13 + 3 + 2 unequal charges on the sphere S³ with the Coulomb repulsion 1/r

18 classical particles lie on the unit sphere in ℝ⁴: 13 of kind A with charge q = 1, 3 of kind B with charge q = 3 and 2 of kind C with charge q = 4. A pair at chord distance r has the energy qq′ times 1/r. Enclose the lowest total energy E₀.

Bounds are rounded outwards (lower ones down, upper ones up). Unless stated otherwise, gaps come from the printed bounds.

With t = x·y = 1 − r²/2, two unit charges have f(t) = 1/(2 − 2t)^(1/2). The zonal polynomials of S³ are P₁ = t, P₂ = (4t² − 1)/3, P₃ = 2t³ − t, P₄ = (16t⁴ − 12t² + 1)/5, … By the addition theorem, Σ_ij z_i z_j P_k(t_ij) ≥ 0 for any weights z.

First take z = q. Then any h = Σ c_k P_k ≤ f with c₁, c₂, … ≥ 0 gives E₀ ≥ [900c₀ − 72h(1)]/2, as Σq = 30 and Σq² = 72. That is the Delsarte–Yudin problem for M = 25/2 ≈ 12.5 equal particles. If their low multipoles vanished, a particle's partners would have Σ t^j = M⟨t^j⟩ − 1, with the uniform average ⟨t^j⟩, that is −1, 2.125, −1, 0.5625, … The best h of degree m touches f at the nodes t of their Gauss or Radau rule, with weights w, and proves 36 Σ w f. The table uses the unrounded t and w.
m | t (w) | f(t) | lower bound
1 | −2/23 (11.5) | 0.6782 | 280.7
2 | −1 (2.02), 3/28 (9.48) | 0.5000, 0.7483 | 291.78
3 | −0.636 (4.26), 0.236 (7.24) | 0.5529, 0.8089 | 295.63

A single h touches f at the same t for all pairs, whatever their charges. Instead give pairs of the kinds a and b their own h_ab = c_ab + Σ G_k[a, b] P_k ≤ f. If the matrices G_k are positive semidefinite, each multipole term T_k = ½ Σ_ij q_i q_j G_k[a_i, a_j] P_k(t_ij) is nonnegative, and E is a constant plus Σ_pairs qq′(f − h_ab) + Σ T_k. A certificate of degree 3, checked in interval arithmetic, is
h_AA = 0.78834 + 0.502 P₁ + 0.306 P₂ + 0.1576 P₃
h_AB = 0.78104 + 0.4518 P₁ + 0.2365 P₂ + 0.0854 P₃
h_AC = 0.77543 + 0.4308 P₁ + 0.2097 P₂ + 0.067 P₃
h_BB = 0.76776 + 0.4069 P₁ + 0.183 P₂ + 0.0465 P₃
h_BC = 0.76111 + 0.3878 P₁ + 0.1621 P₂ + 0.0364 P₃
h_CC = 0.75436 + 0.3698 P₁ + 0.1438 P₂ + 0.0286 P₃
The G_k pass an exact positivity test, with determinants 1.1×10⁻⁸, 5.9×10⁻⁹, 2.7×10⁻⁹. The constant is qq′c_ab for each pair, less ½q² Σ_k G_k[a, a] for each particle:
E₀ ≥ 78 × 0.78834 + 117 × 0.78104 + 104 × 0.77543 + 27 × 0.76776 + 72 × 0.76111 + 16 × 0.75436 − 6.5 × 0.9656 − 13.5 × 0.6364 − 16 × 0.5422 = 297.57312.

Semidefinite programs give the best certificates. The middle columns are the dual optimum's nearest shell with at least 0.05 partners, as t (partners), and are uncertified.
degree | A around A | A around B | A around C | B around B | B around C | C around C | lower bound | seconds
1 | 0.012 (12) | −0.059 (13) | −0.097 (13) | −0.135 (2) | −0.176 (3) | −0.217 (1) | 281.2 | 0.1
2 | 0.262 (10.44) | 0.149 (10.27) | 0.088 (9.52) | 0.02 (1.54) | −0.05 (3) | −0.123 (1) | 292.66 | 0.1
3 | 0.49 (6.06) | 0.294 (7.63) | 0.187 (9.91) | 0.085 (2) | −0.024 (1.94) | −0.132 (0.83) | 297.59 | 0.2
4 | 0.537 (5.16) | 0.293 (8.83) | 0.231 (7.57) | 0.054 (0.64) | −0.022 (3) | −0.106 (0.69) | 298.206 | 0.2
5 | 0.535 (5.11) | 0.327 (7.28) | 0.253 (7.57) | 0.071 (1.63) | −0.003 (2.19) | −0.077 (1) | 298.481 | 0.2
9 | 0.534 (5.01) | 0.331 (7.05) | 0.246 (8.22) | 0.098 (1.55) | 0.012 (2.14) | −0.074 (0.7) | 298.509 | 0.6
16 | 0.534 (5.01) | 0.331 (7.05) | 0.246 (8.22) | 0.098 (1.55) | 0.012 (2.14) | −0.074 (0.71) | 298.509 | 0.9

The best of 800 numerical descents has its nearest pairs in these ranges (up to four in a row).
pairs | t (partners) | energy of all such pairs
A around A | 0.6 to 0.32 (5.08), 0.18 (0.31), 0.06 (0.62), −0.04 (0.31) | 62.4018
A around B | 0.41 to 0.24 (5.67), −0.24 to −0.3 (1.33), −0.47 to −0.49 (1.33), −0.58 to −0.65 (2.67) | 81.4102
A around C | 0.34 to 0.17 (8.5), −0.18 (1), −0.46 to −0.48 (1.5), −0.59 (1) | 77.0264
B around B | 0.15 (0.67), 0.09 (1.33) | 20.2181
B around C | 0.04 to −0.03 (2.5), −0.7 (0.5) | 49.0601
C around C | −0.74 (1) | 8.5798
So 298.509 ≤ E₀ ≤ 298.697. Relative to the correlation energy (the 52.72 saved over random positions), the gap is 5.8% with a single h of degree 3, and with matrices 33% at degree 1, 11% at 2, 2.1% at 3, 0.93% at 4, 0.41% at 5, 0.36% at 9 and 0.36% at 16.

From unrounded values, the last gap comes from T₆ (24%), f − h on AA pairs (20%), f − h on AC pairs (16%), f − h on AB pairs (16%) and other terms, each no larger (24% in all). In the degree-16 certificate, the top eigenvectors of G₁, G₂, …, times the charges, weight a C 3.29, 2.41, 1.28, 0.01, −1.25 times as much as an A, against the charge ratio 4.